TM gap above band 5 of a rectangular photonic crystal of round rods, with plane group p2mm

Light in the plane of an infinite crystal obeys −∇²E = (2πν)² εE, for the field perpendicular to the plane, where ν is 1 over the vacuum wavelength. The cell is spanned by perpendicular vectors of lengths 1 and 1.5. With centres in fractional coordinates, ε = 16 in discs of radius 0.09 centred at (1/4, 0.35), (1/4, 0.65), (3/4, 0.35) and (3/4, 0.65); ε = 16 in a disc of radius 0.14 centred at (0, 0); and ε = 1 elsewhere. Bound max ν₅(k) and min ν₆(k) over the Brillouin zone.

Bounds, including that on |k|, are rounded outwards (lower ones down, upper ones up). So are the percentages that bound gap/midgap, which come from the printed bounds on ν.

Wave vectors are listed in the reciprocal basis, so exp(2πi G·r) is periodic for integers G = (h, j), and |G|² = h² + (4/9)j². The discs fill f = 4×π×0.09²/1.5 ≈ 0.06786 and π×0.14²/1.5 ≈ 0.04105 of the cell. So ε has mean 2.634 and Fourier coefficients 15 × Σ f F S, where F = 2J₁(x)/x at x = 2π|G| × radius, and S is the mean of exp(−2πi G·r) over the centres. These are the first few, with each entry calculated from unrounded values:

G | G² | x | F | S | coefficient
(0, 1) | 4/9 | 0.38, 0.59 | 0.982, 0.958 | −0.588, 1 | 0.002
(1, 0) | 1 | 0.57, 0.88 | 0.961, 0.906 | 0, 1 | 0.558
(1, 1) | 13/9 | 0.68, 1.06 | 0.943, 0.867 | 0, 1 | 0.534
(0, 2) | 16/9 | 0.75, 1.17 | 0.931, 0.838 | −0.309, 1 | 0.223
(1, 2) | 25/9 | 0.94, 1.47 | 0.893, 0.754 | 0, 1 | 0.464
(2, 0) | 4 | 1.13, 1.76 | 0.848, 0.660 | −1, 1 | −0.457
(0, 3) | 4 | 1.13, 1.76 | 0.848, 0.660 | 0.951, 1 | 1.228

Write [g] for a function's matrix in the kept plane waves. Ritz's method, with [ε], gives upper bounds. By Cauchy–Schwarz, multiplication by a positive g is at least the operator that is [1/g]⁻¹ on those waves and 0 on the rest. Apply that to g = c − ε, with a constant c > 16. The omitted waves then decouple and see ε = c. So replacing [ε] by c − [1/g]⁻¹ gives lower bounds, so long as each omitted wave has |k + G|² ≥ cν².

Symmetry and time reversal leave 1/4 of the zone, a quadrilateral with corners Γ = (0, 0), Y = (0, 1/2), X = (1/2, 0) and S = (1/2, 1/2). There |k| ≤ 0.601, so c = (least omitted |G| − 0.601)²/0.71², rounded down, serves up to ν = 0.71. Where a coarse search puts the edges:

waves | next G² | c | ν₅ at Γ | ν₆ at X | time
15 | 4 | 3.88 | ≤ 0.553, no lower bound | ≤ 0.671, no lower bound | 3 ms
47 | 97/9 | 14.2 | ≤ 0.534, no lower bound | ≤ 0.626, no lower bound | 4 ms
133 | 256/9 | 44.4 | [0.497, 0.511] | [0.588, 0.602] | 29 ms
349 | 676/9 | 129 | [0.5062, 0.5091] | [0.5973, 0.5996] | 0.2 s

With 349 waves, the symmetry points and corners have:

k | vacuum ν² | ν₅ | ν₆
Γ | 0, 4/9 (×2), 1 (×2), 13/9 (×4) | [0.506, 0.510] | [0.661, 0.665]
Y | 1/9 (×2), 1 (×2), 10/9 (×4) | [0.503, 0.507] | [0.653, 0.657]
X | 1/4 (×2), 25/36 (×4) | [0.447, 0.450] | [0.597, 0.600]
S | 13/36 (×4), 5/4 (×4) | [0.464, 0.467] | [0.609, 0.613]

The quadratic form is convex in k. So on a triangle, the top Ritz value in the centre's five lowest states is greatest at a corner, and bounds ν₅ from above. Five triangles give ν₅ ≤ 0.5348:

corners | its ν there
Γ, Y, (1/4, 1/4) | 0.5194, 0.5151, 0.5004
Γ, X, (1/4, 1/4) | 0.5348, 0.4676, 0.4925
(1/4, 1/4), Y, (1/4, 1/2) | 0.4939, 0.5204, 0.4910
(1/4, 1/4), (1/4, 1/2), S | 0.4957, 0.4908, 0.4734
(1/4, 1/4), X, S | 0.4966, 0.4705, 0.4826

For ν₆, take the lower-bound form, replace it by its tangent in k at the centre, and add a large penalty, of rank five, on its own five lowest states there. The least eigenvalue is then at most ν₆², and concave in k, so it's least at a corner. Five triangles give ν₆ ≥ 0.5759:

corners | its ν there
Γ, Y, (1/4, 1/4) | 0.6524, 0.6414, 0.6157
Γ, (1/4, 0), (1/4, 1/4) | 0.6551, 0.6182, 0.6175
(1/4, 0), X, (1/4, 1/4) | 0.6174, 0.5801, 0.6181
(1/4, 1/4), Y, S | 0.6220, 0.6399, 0.5779
(1/4, 1/4), X, S | 0.6145, 0.5759, 0.5946

Now bisect the worst cell repeatedly, each half keeping its parent's bound if that is better.

triangles | max ν₅ ≤ | min ν₆ ≥ | gap/midgap ≥ | time
2 + 2 | 0.5577 | 0.5435 | not proved | 0.1 s
5 + 5 | 0.5348 | 0.5759 | 7.4% | 0.4 s
20 + 20 | 0.5106 | 0.5969 | 15.5% | 1.9 s
80 + 80 | 0.5091 | 0.5973 | 15.9% | 8.5 s

So 0.5091 < ν < 0.5973 has no TM mode. Conversely ν₅ ≥ 0.5062 at Γ and ν₆ ≤ 0.5996 at X, which encloses both edges and limits the ratio to 16.9%. Before rounding, the cutoff's uncertainty in those two levels makes up nearly all of the enclosures' combined width. Those two Ritz states hold 93% and 63% of their electric energy where ε = 16.

TE modes fill this gap: band 2 runs from below 0.304 at Y to above 0.563 at Γ and band 4 runs from below 0.554 at S to above 0.709 at Y.

With 147 waves and other sizes:

radius | max ν₅ | min ν₆
0.075, 0.125 | [0.544, 0.571] | [0.629, 0.649]
0.085, 0.135 | [0.508, 0.528] | [0.597, 0.617]
0.095, 0.145 | [0.478, 0.494] | [0.567, 0.586]
0.105, 0.155 | [0.452, 0.467] | [0.538, 0.556]

Raising ε anywhere lowers every frequency, so 0.528 < ν < 0.567 stays free of TM modes even if each radius errs independently by up to 0.005.